The saturation field of the Hubbard model on a two-dimensional net with four-rings and two sites per cell

Spin-½ electrons move on an infinite two-dimensional lattice with sites A and B in each cell. Each cell's bonds, with the far end's cell offset in brackets, are of two types:
  α: A–B, A–B(0,1)
  β: B–B(1,0), B–B(1,1)
Coordination numbers are 2 for A, and 6 for B.

  H = −Σ_bonds t T_ij + Σ_sites (U/2) q_i²,

with T_ij = Σ_σ (c†_iσ c_jσ + h.c.) and q_i = n_i − 1. Here t = 1 and U = 16. There is n = 1 electron per site. A field adds −ω times the total Sᶻ. What is the least ω = ω_c at which the state with all spins up is a ground state?

Bounds are rounded outwards (lower ones down, upper ones up), and Lanczos's values of Δ up. Percentages come from the printed bounds.

A lower bound on ω_c. The polarized state cannot hop, and is an eigenstate of H with energy 0 per site. If one flipped spin changes H by Δ, a dilute gas of them wins for ω < −Δ. Apply −S⁻_A + 3 S⁻_B, summed over the cells R with phase exp(ik·R) at k = (π, 0). Lanczos's recursion from this state has the diagonal elements 0, 16, 15760/989, ≈15.311, ≈12.046 and squared couplings 20.8, 1978/65, ≈23.529, ≈33.395. Numbers marked ≈ are rounded from exact fractions, which the later steps use. Two vectors give Δ = 8 − √(64 + 20.8) ≤ −1.2086, and further ones −1.3355, −1.3479 and −1.3504.
A larger basis has every configuration, up to translation, that H reaches in a few steps from a flip within one site. With 128 of them, the lowest Δ is about −0.504 at k = (0, 0), −0.590 at (0, π/2), −0.739 at (0, π), −0.657 at (2π/3, −2π/3), −1.040 at (2π/3, 2π/3), −1.356 at (π, 0) and −1.061 at (π, π/2). At k = (π, 0) the proved bounds are:
steps | configurations | ω_c is at least
1 | 10 | 1.2165
2 | 32 | 1.3440
3 | 72 | 1.3554
4 | 128 | 1.3562
6 | 288 | 1.3563
Going on to 800 configurations adds nothing at this precision.
The flip can also fall apart. A hole at k = (π, 0) changes H by at most 3.1716, and a distant down electron at k = (0, 0) by at most 3.1716, which together prove nothing.

An upper bound. Spread the terms of one cell of H − ωSᶻ over equivalent places in a cluster operator h, or in several (I, II, …). The whole is then a positive sum of symmetric copies of these, so if all spins up is lowest in each, it is an exact ground state. The table has the least ω for which this was proved, with each type of term's total shared equally and with the shares optimized. In equal sharing, each of several clusters counts once for every symmetric copy that it has per cell. Sites are named by position, so B10 is site B of cell (1,0).
row | sites | bonds | equal weights | optimized | excess over 1.3563 | seconds
(a) | A00 B00; B00 B10 | 1α; 1β | 6.423 | 4.223 | 211% | <0.1
(b) | A00 B00 B11 | 1α 1β | 4.090 | 3.896 | 187% | <0.1
(c) | A00 B00 B01 B11 | 2α 2β | 3.319 | 2.916 | 115% | <0.1
(d) | B00 A10 B10 B11 B21 | 2α 4β | 2.629 | 2.515 | 85% | 0.1
(e) | A00 B00 B01 A10 B10 B11 | 4α 3β | 3.195 | 2.464 | 82% | 0.5
(f) | A00 B00 B01 A10 B10 B11 B21 | 4α 5β | 2.699 | 2.095 | 54% | 3

Row (a), with sites numbered from 1 as listed, has bonds α 12 in I and β 12 in II. At ω = 4.23, take
  h on I = −2 T_12 + 8 q_1² − 0.069 q_2² − 4.23 Sᶻ_1 − 0.931 Sᶻ_2.
  h on II = −2 T_12 + 8.069(q_1² + q_2²)/2 − 3.299(Sᶻ_1 + Sᶻ_2)/2.
All spins up has −2.5805 and −1.6495. With Sᶻ lower by ½, 1, 3/2, … the lowest levels exceed that by about 0.001, 0.003, 4.05, 5.16 on I; 2.86, 0.003, 4.51, 3.30 on II. So ω_c ≤ 4.23. The table's 4.223 has a separate certificate, not shown, with less rounded coefficients.

Row (b) has bonds α 12, β 23. At ω = 3.9, take
  h = −2 T_12 − 2 T_23 + 8 q_1² + 8.408 q_2² − 0.408 q_3² − 3.9 Sᶻ_1 − 2.204 Sᶻ_2 − 1.696 Sᶻ_3.
All spins up has −3.9. The levels exceed that by about 0.0008, 0.002, 1.62, 3.17, 6.07, 7.80. So ω_c ≤ 3.9. The table's 3.896 has a separate certificate.

Row (d) has bonds α 23 24, β 13 14 35 45. At ω = 2.52, take
  h = −2(T_23 + T_24)/2 − 2(T_13 + T_14 + T_35 + T_45)/4 + 8 q_2² + 2.791(q_1² + q_5²)/2 + 5.209(q_3² + q_4²)/2 − 2.52 Sᶻ_2 − 1.038(Sᶻ_1 + Sᶻ_5)/2 − 1.482(Sᶻ_3 + Sᶻ_4)/2.
All spins up has −2.52. The levels exceed that by about 1.06, 0.001, 1.27, 0.40, 1.93, 1.13, 2.73, 2.14, 5.49, 5.04. So ω_c ≤ 2.52. The table's 2.515 has a separate certificate.

Row (e) has bonds α 12 13 45 46, β 25 26 36. At ω = 2.47, take
  h = −1.332(T_12 + T_46)/2 − 0.668(T_13 + T_45)/2 − 0.996(T_25 + T_36)/2 − 1.004 T_26 + 8(q_1² + q_4²)/2 + 7.638(q_2² + q_6²)/2 + 0.362(q_3² + q_5²)/2 − 2.47(Sᶻ_1 + Sᶻ_4)/2 − 1.82(Sᶻ_2 + Sᶻ_6)/2 − 0.65(Sᶻ_3 + Sᶻ_5)/2.
All spins up has −2.47. The levels exceed that by about 0.22, 0.002, 0.23, 0.17, 0.70, 0.73, 1.82, 1.89, 3.16, 3.23, 4.79, 4.94. So ω_c ≤ 2.47. The table's 2.464 has a separate certificate.

Row (f) is best, and equal weights reach only 2.629. Result: 1.3563 ≤ ω_c ≤ 2.095. So no larger complex can lie more than 0.7387 per flip below the best of the trial states. The upper bound comes from row (f), by a separate certificate that is not shown.